LiH³⁺ at a bond length of 0.5: a short moment bootstrap, with its complete proof

An electron moves around two fixed nuclei on the z axis: A, of charge 3, at z = −0.25, and B, of charge 1, at z = 0.25. Its distances are a from A and b from B. E is the ground-state energy. In atomic units, without the constant Coulomb energy between A and B,
  H = −∇²/2 + V, with V = −3/a − 1/b.
A large variational calculation gives a computed E, which guides the searches but is not used in the proofs. The task is to bound E from both sides without a basis set, by a proof that can be checked by hand.

The configurations are |a − b| ≤ 0.5 ≤ a + b. Let c = (a² + b² − 0.25)/(2ab), the cosine of the angle between the directions to A and B. The lowest state is unique and has no nodes, so it is a function of a and b. With Δ = ∇²,
  |∇a|² = 1, |∇b|² = 1, ∇a·∇b = c, Δa = 2/a, Δb = 2/b.

Let ψ be the lowest state, ⟨X⟩ the mean of X with weight |ψ|², and g = ∇ ln ψ. For any function f, ⟨f(H − E)⟩ = 0, which after integrating by parts reads
  ⟨f|g|²/2 + f(V − E) − Δf/4⟩ = 0.
For any vector field Y, integrating by parts gives
  ⟨Y·g + div Y/2⟩ = 0,
where div(h∇v) = ∇h·∇v + hΔv. Here Y and ∇f must stay bounded near the charges, have no jumps, and grow at most like a power, so that no boundary term is left. The bootstrap keeps a few of these identities, forgets that they come from a wave function, and allows any probability distribution of the configuration and of g that satisfies them. The bound is the lowest energy of any allowed distribution. An identity that this distribution already satisfies can't improve it alone. One that it violates may not either, if other distributions tie with it. To prove a bound, add the identities with multipliers, so that f and Y become sums. Completing the square in g gives
  ⟨f(V − E) − Δf/4 + div Y/2 − |Y|²/(2f)⟩ ≤ 0, provided that f ≥ 0.
So if the function in these brackets is nowhere negative with E₀ in place of E, then (E − E₀)⟨f⟩ ≥ 0, and E ≥ E₀. “Proved” means that this was verified rigorously for all configurations by Bernstein subdivision. Proved bounds are rounded outwards, the window comes from the printed bounds, and its percentage is rounded up. Limits are for ε → 0⁺, and a vanishing probability can still add to a mean that is large there. The distributions are rounded, so they meet even the kept identities only to within about 3% of their terms.

Each round scans a list of 12 simple identities for single additions, taking each f with its matching Y. It also looks for groups, by adding all the identities up to some degree and, if they gain, dropping the least useful in turn. It sets aside additions that gain too little, are numerically doubtful, or would bring more than 6 new identities or 11 in all. Of the rest it keeps the one with the largest estimate of ln(old gap/new gap)/(n + 1), even if another has a better bound. Here n is the number of identities added, and the gap is to the computed E. Any other additions shown are picked afterwards, and only if their bounds are worse and don't nearly tie. The tests on the distributions also come afterwards, and play no part in the choice.

Start with (1), (2) and (3):
  (1) f = 1: ⟨|g|²⟩/2 − 3⟨1/a⟩ − ⟨1/b⟩ − E = 0.
  (2) Y = ∇a: ⟨∇a·g⟩ + ⟨1/a⟩ = 0.
  (3) Y = ∇b: ⟨∇b·g⟩ + ⟨1/b⟩ = 0.
With f = 1 and Y = 3∇a + ∇b, E ≥ −8 is proved.
The allowed distribution with the lowest energy is about this one (computed), which no wave function has:
  probability 1 at a = 0.5, b = 1 (on the axis, on the side of A), with g = −3∇a − ∇b
  probability 3ε at a = 0.5 + ε, b = ε (at B), with g = −3∇a − ∇b
  probability 2ε at a = ε, b = 0.5 + ε (at A), with g = −3∇a − ∇b

Round 1. Some of the candidate identities, tested on this distribution with E = −8:
  (4) f = a: ⟨a|g|²⟩/2 − ⟨1/a⟩/2 − 3 − ⟨a/b⟩ − E⟨a⟩ = 0.
    Here the left side is 4.00 − 2.00 − 3.00 − 2.00 + 4.00 ≈ 1.00.
  (5) Y = a∇a: ⟨a∇a·g⟩ + 3/2 = 0.
    Here the left side is −2.00 + 1.50 ≈ −0.50.
  (6) Y = a∇b: ⟨a∇b·g⟩ + ⟨a/b⟩ + ⟨c⟩/2 = 0.
    Here the left side is −2.00 + 2.00 + 0.50 ≈ 0.50.
  (7) f = b: ⟨b|g|²⟩/2 − ⟨1/b⟩/2 − 1 − 3⟨b/a⟩ − E⟨b⟩ = 0.
    Here the left side is 8.00 − 2.00 − 1.00 − 9.00 + 8.00 ≈ 4.00.
  (8) Y = b∇a: ⟨b∇a·g⟩ + ⟨b/a⟩ + ⟨c⟩/2 = 0.
    Here the left side is −4.00 + 3.00 + 0.50 ≈ −0.50.
  (9) f = b²: ⟨b²|g|²⟩/2 − 3/2 − 3⟨b²/a⟩ − ⟨b⟩ − E⟨b²⟩ = 0.
    Here the left side is 8.00 − 1.50 − 7.50 − 1.00 + 8.00 ≈ 6.00.
  (10) Y = b²∇a: ⟨b²∇a·g⟩ + ⟨b²/a⟩ + ⟨bc⟩ = 0.
    Here the left side is −4.00 + 2.50 + 1.00 ≈ −0.50.
  (11) Y = b²∇b: ⟨b²∇b·g⟩ + 2⟨b⟩ = 0.
    Here the left side is −4.00 + 2.00 ≈ −2.00.
  (12) Y = b∇b: ⟨b∇b·g⟩ + 3/2 = 0.
    Here the left side is −4.00 + 1.50 ≈ −2.50.
Adding identities to those kept so far would give (computed):
  (4), (5) and (6): E ≥ −7.03
  (9), (10) and (11): E ≥ −7.23
  (5), (7), (8) and (12): E ≥ −6.52
Keep (5), (7), (8) and (12). Leaving one of them out would give, for example (computed):
  (5), (7) and (8) alone: E ≥ −6.65
  (7), (8) and (12) alone: E ≥ −7.02
With none left out, the optimum is near f = 1 + 1.33b and Y = (2.06 − 0.571a + 5.9b)∇a + (1.81 − 0.53b)∇b.
The search goes on, and adds identities in two more rounds. A short proof is then sought for each round in turn, from the last back, and this is the latest round that gives one. The best bound proved along the way, by Bernstein subdivision, is E ≥ −6.423, with f = 1 − 0.4a + 0.23b + 0.16b² and Y = (2.236 − 1.51a + 2.06b)∇a + (0.9003 + 0.09a − 0.58b + 0.3b²)∇b.

No short proof is found for E₀ = −6.54 or −6.6, so settle for E₀ = −6.65. Try larger and larger scales for the multipliers, rounding them to whole numbers one at a time and optimizing the rest again. The shortest proof found has f = 16 + 21b and Y = (33 − 9a + 93b)∇a + (30 − 9b)∇b. Then
  Δf = 42/b
  div Y = 66/a + 60/b − 54 + 186b/a + 93c
  |Y|² = (33 − 9a + 93b)² + (30 − 9b)² + 2c(30 − 9b)(33 − 9a + 93b)
  U = f(V − E₀) − Δf/4 + div Y/2 = −15/a + 3.5/b + 58.4 + 30b/a + 139.65b + 46.5c
No term of f is negative, so it remains to show that 2fU ≥ |Y|². Multiply by D = 40ab, which is positive:
  2DU = −465 + 280a − 1200b + 1860a² + 4672ab + 4260b² + 11172ab²
  D|Y|² = −9900 + 2700a − 24930b + 39600a² + 78750ab + 47970b² − 10800a³ + 75960a²b + 213120ab² + 99720b³ + 6480a³b − 100440a²b² + 352440ab³ − 33480b⁴
  N = D(2fU − |Y|²) = 2460 + 1780a − 4035b − 9840a² + 1882ab − 5010b² + 10800a³ − 36900a²b + 63744ab² − 10260b³ − 6480a³b + 100440a²b² − 117828ab³ + 33480b⁴
Put a = v/2 + w and b = 1/2 − v/2 + w, with 0 ≤ v ≤ 1 and w ≥ 0. Then
  N = 1964.25v + 3928.5w + 12346.25v² − 33000vw + 3895w² − 28209.75v³ + 60559.5v²w + 14559vw² + 14802w³ + 16139.25v⁴ − 44577v³w + 44388vw³ + 9612w⁴
Rounding each coefficient down gives N ≥ 10Q, where
  Q = 196v + 392w + 1230v² − 3300vw + 389w² − 2830v³ + 6050v²w + 1450vw² + 1480w³ + 1610v⁴ − 4460v³w + 4430vw³ + 961w⁴
    Its terms come closest to cancelling near v = 1, w = 0.2, so try simple squares, including some that are small there, and choose among them by linear programming:
    = 2v(1 − 5w)²(73 + 100w) + 10v²(5 + 2vw)(5 − 6v)² + 10(4w − v)² + 2(1 − v)(15v + 100w² + 95v³ + 684v²w + 172v³w³) + 2(1 − v²)(10v + 380v²w + 683w³ + 164v³w + 113v²w³) + 2w(1 − v)⁵(196 + 57w²) + 29w² + 2v²w + 961w⁴ + 796v³w³ + 114v⁵w³
In the final forms, every term is a product of squares and of factors that are nonnegative in the allowed ranges, so N ≥ 0 everywhere, and E ≥ −6.65.

For an upper bound, try ψ = P exp(−S), with S = α(a + b) and P a polynomial. With the parameters optimized (computed), a constant polynomial gives −5.782.
For one more term in it, 13 candidates are tried. The best, and a few of those that do clearly worse, would give:
  b⁴: −5.856
  (a + b)²: −5.783
  b²: −6.346
Keep b².
The other 12 are tried for the next term, and are listed in the same way:
  (a − b)²: −6.347
  b³: −6.349
  b⁴: −6.356
  ab: −6.349
  a³: −6.346
Keep b⁴.

Take S = 14(a + b)/5 and P = 1 + 5b² + b⁴. By the variational principle E ≤ ⟨WP² + |∇P|²/2⟩/⟨P²⟩, where ⟨X⟩ is now the mean of X with weight exp(−2S). Here
  W = V + ΔS/2 − |∇S|²/2 = −1/(5a) + 9/(5b) − 196(1 + c)/25
  P² = 1 + 10b² + 27b⁴ + 10b⁶ + b⁸
  |∇P|²/2 = 50b² + 40b⁴ + 8b⁶
Put a = 0.25(λ + μ) and b = 0.25(λ − μ). The volume element is proportional to λ² − μ², with μ from −1 to 1 and λ from 1 to ∞. Every integrand is then a polynomial times exp(−kλ), and the integrals Aₙ of λⁿ exp(−kλ) obey Aₙ = A₀ + nAₙ₋₁/k.
With the exact means, ⟨P²⟩ ≈ 5.4539 and ⟨WP² + |∇P|²/2⟩ ≈ −34.662, which proves E ≤ −6.355.

Together, −6.65 ≤ E ≤ −6.355, a window of 0.295. The continuum starts at 0, so the state is bound, and the window is at most 4.7% of its binding energy.